Effective mass along ∇x from the ground state's density, in an orthorhombic lattice with space group Pnna

In the infinite continuum, H = −∇² + (∇²√ρ)/√ρ has ground state √ρ, where

ρ = 1 + 0.4 C₁ + 0.25 C₂ + 0.8 C₃
C₁ = sin x sin z
C₂ = cos y cos z
C₃ = cos x sin y sin z

The coordinates are the phases of the reciprocal basis vectors, in which ∇² = ∂x² + 1.5∂y² + 0.5∂z². For small k along ∇x the lowest band is φ|k|². Bound φ = m/m*, which is also a mean-field condensate's superfluid fraction at this density.

Bounds are rounded outwards (lower ones down, upper ones up). Percentages come from the printed numbers.

For periodic u, the state √ρ exp(iκ(x + u)) has energy κ²J, where J = ⟨ρ|∇(x + u)|²⟩ is a mean over the cell. The best u is exact to order κ², so φ = min J. Subdividing the cell proves 0.1 ≤ ρ ≤ 1.9, so φ ≥ 0.1. By Cauchy–Schwarz, any conserved current also gives a lower bound. A uniform one gives φ ≥ 1/⟨1/ρ⟩ ≥ 0.81, and straight streamlines (Leggett) the mean of each line's harmonic mean, φ ≥ 0.85. At fixed x, ρ averages to 1, so no u(x) improves on φ ≤ 1.

Any u has a residual r = ∇·ρ∇(x + u), and correcting it would lower J by exactly ⟨r (−∇·ρ∇)⁻¹ r⟩. Replacing ρ there by its extremes puts the minimum between J − R/0.1 and J − R/1.9, where R = ⟨r (−∇²)⁻¹ r⟩. These twelve waves are needed, with −∇²f = tf:

wave | t | mean square
f₁ = cos x sin z | 1.5 | 1/4
f₂ = sin x sin y sin z | 3 | 1/8
f₃ = sin y | 1.5 | 1/2
f₄ = sin y cos 2z | 3.5 | 1/4
f₅ = sin 2x | 4 | 1/2
f₆ = cos x cos y sin 2z | 4.5 | 1/8
f₇ = cos 2x sin y | 5.5 | 1/4
f₈ = sin 2x cos 2z | 6 | 1/4
f₉ = cos 2x sin y cos 2z | 7.5 | 1/8
f₁₀ = sin x sin 2y sin 2z | 9 | 1/8
f₁₁ = sin 2x cos 2y | 10 | 1/4
f₁₂ = sin 2x cos 2y cos 2z | 12 | 1/8

∇x·∇C₁ = f₁, ∇x·∇C₂ = 0 and ∇x·∇C₃ = −f₂. So u = 0 has r = 0.4 f₁ − 0.8 f₂ and R = 0.4²×(1/4)/1.5 + 0.8²×(1/8)/3 ≈ 0.05333, giving 0.466 ≤ φ ≤ 0.972, which gains nothing from below. Next vary u in f₁ and f₂.

−∇·(C₁∇f₁) = (1/2) f₅ − (3/4) f₈
−∇·(C₂∇f₁) = f₆
−∇·(C₃∇f₁) = −(1/4) f₄ + (1/2) f₇ − (3/4) f₉
−∇·(C₁∇f₂) = (3/8) f₃ − (5/8) f₄ − (7/8) f₇ + (9/8) f₉
−∇·(C₂∇f₂) = (5/4) f₁₀
−∇·(C₃∇f₂) = (1/4) f₅ − (3/8) f₈ − (5/8) f₁₁ + (3/4) f₁₂

With coefficients c₁ and c₂, J = 1 − 0.2 c₁ + 0.2 c₂ + 0.375 c₁² + 0.375 c₂². Near its minimum, u = 0.27 f₁ − 0.27 f₂ has J ≈ 0.9467 and
r = −0.005 f₁ + 0.01 f₂ + 0.0405 f₃ − 0.0135 f₄ − 0.0675 f₆ − 0.2025 f₇ + 0.2835 f₉ + 0.084375 f₁₀ − 0.135 f₁₁ + 0.162 f₁₂.
Then R ≈ 0.00473 (its largest parts being 39% from f₇, 28% from f₉ and 12% from f₃), so 0.899 ≤ φ ≤ 0.945. The best u has the symmetry of ∇x·∇ρ, and all such waves up to a cutoff give:

symmetrized waves in u | J ≤ | φ ≥ | φ ≤ | width/(1 − φ) | time
3 with t ≤ 3 | 0.947 | 0.904 | 0.944 | 67% | 2 ms
8 with t ≤ 5.5 | 0.945 | 0.919 | 0.943 | 40% | 1 ms
19 with t ≤ 10 | 0.9418 | 0.9344 | 0.9414 | 12% | 1 ms
43 with t ≤ 17.5 | 0.9410 | 0.9392 | 0.9409 | 2.9% | 2 ms
96 with t ≤ 29.5 | 0.94074 | 0.94038 | 0.94072 | 0.57% | 4 ms
213 with t ≤ 49.5 | 0.940682 | 0.940635 | 0.940680 | 0.076% | 5 ms
477 with t ≤ 85.5 | 0.9406731 | 0.9406687 | 0.9406729 | 0.0071% | 18 ms

So 1.0630687 ≤ m*/m ≤ 1.0630736. Second order in ρ − 1 gives 1 − 0.05333, which is provably too high, by about 10% of 1 − φ. Along ∇y, φ lies in [0.9426, 0.9427], so that direction is lighter. Along ∇z, φ lies in [0.9671, 0.9672], so that direction is lighter.

Changing the modulation gives:

ρ | second order | certified φ
1 + 0.2 C₁ + 0.125 C₂ + 0.4 C₃ | 0.9867 | [0.9863, 0.9864]
1 + 0.25 C₂ + 0.8 C₃ | 0.9733 | [0.9715, 0.9716]
1 + 0.4 C₁ + 0.8 C₃ | 0.9467 | [0.9409, 0.9410]
1 + 0.4 C₁ + 0.25 C₂ | 0.9733 | [0.9725, 0.9726]